Proving the ground-state spin of a seven-site cluster with 11 bonds as a site energy varies

The seven sites have one orbital each, and the 11 bonds are 1–2–…–7, 1–5, 1–7, 2–6, 3–6 and 4–7. The Hamiltonian is H = −t Σ hᵢⱼ + U Σ nᵢ↑nᵢ↓, where hᵢⱼ = Σσ (c†ᵢσ cⱼσ + h.c.) hops along a bond. Here t = 1 and U = 6, so energies are in units of t.

Let H(λ) be this Hamiltonian with the energy of sites 2 and 3 raised by λ. E(S) is the finite model's lowest energy with eight electrons and total spin S. Which spin is lowest at each point of 1.5 ≤ λ ≤ 5?

Lower bounds are rounded down, intervals where the spin is proved are rounded inwards, and those that contain a crossing outwards. Percentages come from the printed intervals.

Values on a grid prove nothing in between, but each E is a minimum of functions linear in λ, and so is concave. It therefore lies above the chord through any two lower bounds, between their points, and below the straight line ⟨H(λ)⟩ of any one trial state, whose slope is that state's occupation of the shifted sites. The lower bounds below come from verified Cholesky factorizations (the numbers of multiplets are 490 for S = 0 and 588 for S = 1; 1.9 s in all), and the lines from the lowest state at each point, rounded upwards.

λ | E(0) ≥ | line above E(0) | E(1) ≥ | line above E(1) | other spins ≥
1.5 | 4.1001 | 0.9065 + 2.1292λ | 4.1570 | 1.0344 + 2.0818λ | 5.1632
2 | 5.1463 | 1.0326 + 2.0569λ | 5.1795 | 1.1622 + 2.0087λ | 6.1981
2.5 | 6.1582 | 1.1789 + 1.9918λ | 6.1655 | 1.3286 + 1.9348λ | 7.2121
2.7 | 6.5541 | 1.2444 + 1.9666λ | 6.5494 | 1.4109 + 1.9032λ | 7.6128
3 | 7.1384 | 1.3525 + 1.9287λ | 7.1127 | 1.558 + 1.8517λ | 8.2091
3.4 | 7.8496 | 2.4223 + 1.5963λ | 7.8379 | 1.8122 + 1.7724λ | 8.9957
3.5 | 8.0080 | 2.5063 + 1.572λ | 8.0141 | 1.8883 + 1.7503λ | 9.1908
4 | 8.7615 | 3.0037 + 1.4395λ | 8.8591 | 2.3548 + 1.6262λ | 10.1563
5 | 10.0575 | 4.2994 + 1.1517λ | 10.3423 | 3.6594 + 1.3366λ | 11.9717

The lines above E(0) from λ = 4 and 5 meet at λ ≈ 4.5021, at a height of 9.4845. The nearest rival chord, under E(1), is at 9.6038 there and clears both ends too, so S = 0 on that whole interval. Between λ = 2.5 and 2.7, the chord under E(1) minus the line 1.1789 + 1.9918λ above E(0) goes from 0.0071 to −0.00736, which gives S = 0 from 2.5 up to 2.598. Between λ = 2.7 and 2.5, the chord under E(0) minus the line 1.4109 + 1.9032λ above E(1) goes from 0.00456 to −0.0107, which gives S = 1 from 2.7 down to 2.641. The points were chosen one at a time, each near the middle of a long stretch that was still open. Using every interval's chords and the lines from its two ends, they decide this much:

point added | proved | share of the range left open
1.5 and 5 | S = 0 on (1.5, 1.65) and (4.54, 5) | 83%
3 | S = 0 on (1.5, 1.85) and (4.39, 5); S = 1 on (2.86, 3.06) | 67%
4 | S = 0 on (1.5, 1.85) and (3.69, 5); S = 1 on (2.86, 3.11) | 45%
2.5 | S = 0 on (1.5, 1.96), (2.08, 2.57) and (3.69, 5); S = 1 on (2.77, 3.11) | 26%
3.5 | S = 0 on (1.5, 1.96), (2.08, 2.57) and (3.48, 5); S = 1 on (2.77, 3.22) | 17%
3.4 | S = 0 on (1.5, 1.96), (2.08, 2.57) and (3.47, 5); S = 1 on (2.77, 3.46) | 9.4%
2.7 | S = 0 on (1.5, 1.969), (2.075, 2.598) and (3.47, 5); S = 1 on (2.641, 3.461) | 4.5%
2 | S = 0 on (1.5, 2.598) and (3.47, 5); S = 1 on (2.641, 3.461) | 1.5%

The singlet and the triplet cross somewhere in 2.598 ≤ λ ≤ 2.641. At λ = 2.7 their lines' slopes are 1.9666 and 1.9032, so raising λ favours the triplet. The triplet and the singlet cross somewhere in 3.461 ≤ λ ≤ 3.470. At λ = 3.5 their lines' slopes are 1.7503 and 1.572, so raising λ favours the singlet.